A stack of five layers of electrons

Fermions with the Coulomb interaction fill parallel planes, each with density 1/(πr_s²) and a neutralizing background in that plane, with no tunnelling. In Hartree units, we bound the ground-state energy per particle, ε, for d = 1.5, 5 and 8.

Layer | Height z | Charge | r_s | Flavours | Principal masses
1 | 0 | −1 | 3 | 4 | 1, 2
2 | d | −1 | 6 | 2 | 1, 9
3 | 2d | −1 | 4 | 2 | 1
4 | 3d | −1 | 4 | 6 | 2
5 | 4d | −1 | 6 | 2 | 1, 9

Bounds on ε are rounded outwards (lower ones down, upper ones up). Gaps and the trial's gain come from the printed numbers.

A layer with ν flavours has kinetic energy at least t = 1/(ν m r_s²), and its Fermi sea has the exchange energy −8/(3π√ν r_s), with m the masses' geometric mean and exchange reduced by the ellipse. From above, each layer is independently a sea, a polarized sea or a crystal (a polarized determinant of Gaussians on a triangular lattice). Let x be its share of the particles.

Layer | Share x | t | Exchange | Best state | Kinetic | Potential
1 | 16/42 | 0.0196 | −0.140 | polarized | 0.0786 | −0.2808
2 | 4/42 | 0.00463 | −0.0930 | crystal | 0.0267 | −0.1624
3 | 9/42 | 0.0312 | −0.150 | crystal | 0.0787 | −0.2292
4 | 9/42 | 0.00521 | −0.0866 | crystal | 0.0449 | −0.2358
5 | 4/42 | 0.00463 | −0.0930 | crystal | 0.0267 | −0.1624
So Σxt = 0.0162 and ε ≤ −0.176.

From below (Onsager, Lieb–Narnhofer), smear each charge of layer i, and its background, over a ball of radius Rᵢ, and let zᵢⱼ be the layers' distances. By Newton's theorem that can only lower repulsion. The smeared energy is positive, once the self-energies 3x/(5R) are added. A sheet's potential is −2πn|z|, so unsmearing the backgrounds costs xᵢ⟨|zᵢⱼ + h − h′| − zᵢⱼ⟩/r_s,j² for each ordered pair of layers, h and h′ being heights in their balls. Within a layer that's 18xR/(35r_s²). For hollow shells 3/5 and 18/35 become 1/2 and 2/3.

d = 1.5 | 1 | 2 | 3 | 4 | 5
R | 2.8 | 2.7 | 2.7 | 2.9 | 3.4
R/r_s | 0.93 | 0.45 | 0.68 | 0.73 | 0.57
self-energy | 0.0816 | 0.0212 | 0.0476 | 0.0443 | 0.0168
own background | 0.0610 | 0.0037 | 0.0186 | 0.0200 | 0.0046
The overlap 3–4 (2.7 + 2.9 > 1.5) costs 0.0107, 1–2 (2.8 + 2.7 > 1.5) costs 0.0080, 4–5 (2.9 + 3.4 > 1.5) costs 0.0064, 2–3 (2.7 + 2.7 > 1.5) costs 0.0043 and 1–3 (2.8 + 2.7 > 3) costs 0.0022. The remaining overlaps 1–4, 1–5, 2–4, 2–5 and 3–5 together cost 0.0017. So ε ≥ 0.0162 − 0.2115 − 0.1079 − 0.0333, which certifies −0.337.

d = 5 | 1 | 2 | 3 | 4 | 5
R | 3.2 | 4.7 | 4 | 3.9 | 5.3
R/r_s | 1.1 | 0.78 | 1.0 | 0.98 | 0.88
self-energy | 0.0714 | 0.0122 | 0.0321 | 0.0330 | 0.0108
own background | 0.0697 | 0.0064 | 0.0276 | 0.0269 | 0.0072
The overlap 4–5 (3.9 + 5.3 > 5) costs 0.0010, 3–4 (4 + 3.9 > 5) costs 0.0007, 2–3 (4.7 + 4 > 5) costs 0.0006 and 1–2 (3.2 + 4.7 > 5) costs 0.0005. So ε ≥ 0.0162 − 0.1595 − 0.1378 − 0.0028, which certifies −0.284.

d = 8 | 1 | 2 | 3 | 4 | 5
R | 3.2 | 6.2 | 4.3 | 4.3 | 6.3
R/r_s | 1.1 | 1.0 | 1.1 | 1.1 | 1.1
self-energy | 0.0714 | 0.0092 | 0.0299 | 0.0299 | 0.0091
own background | 0.0697 | 0.0084 | 0.0296 | 0.0296 | 0.0086
The overlaps 1–2, 2–3, 3–4 and 4–5 together cost 0.0001. So ε ≥ 0.0162 − 0.1495 − 0.1459 − 0.0001, which certifies −0.280.

ε ≥ | d = 1.5 | d = 5 | d = 8
equal shells | −0.354 (R = 2.3) | −0.300 (R = 3.1) | −0.299 (R = 3.2)
unequal shells | −0.353 | −0.296 | −0.291
unequal balls | −0.337 | −0.284 | −0.280
best gap/0.192, the trial's gain over Σxt | 84% | 56% | 54%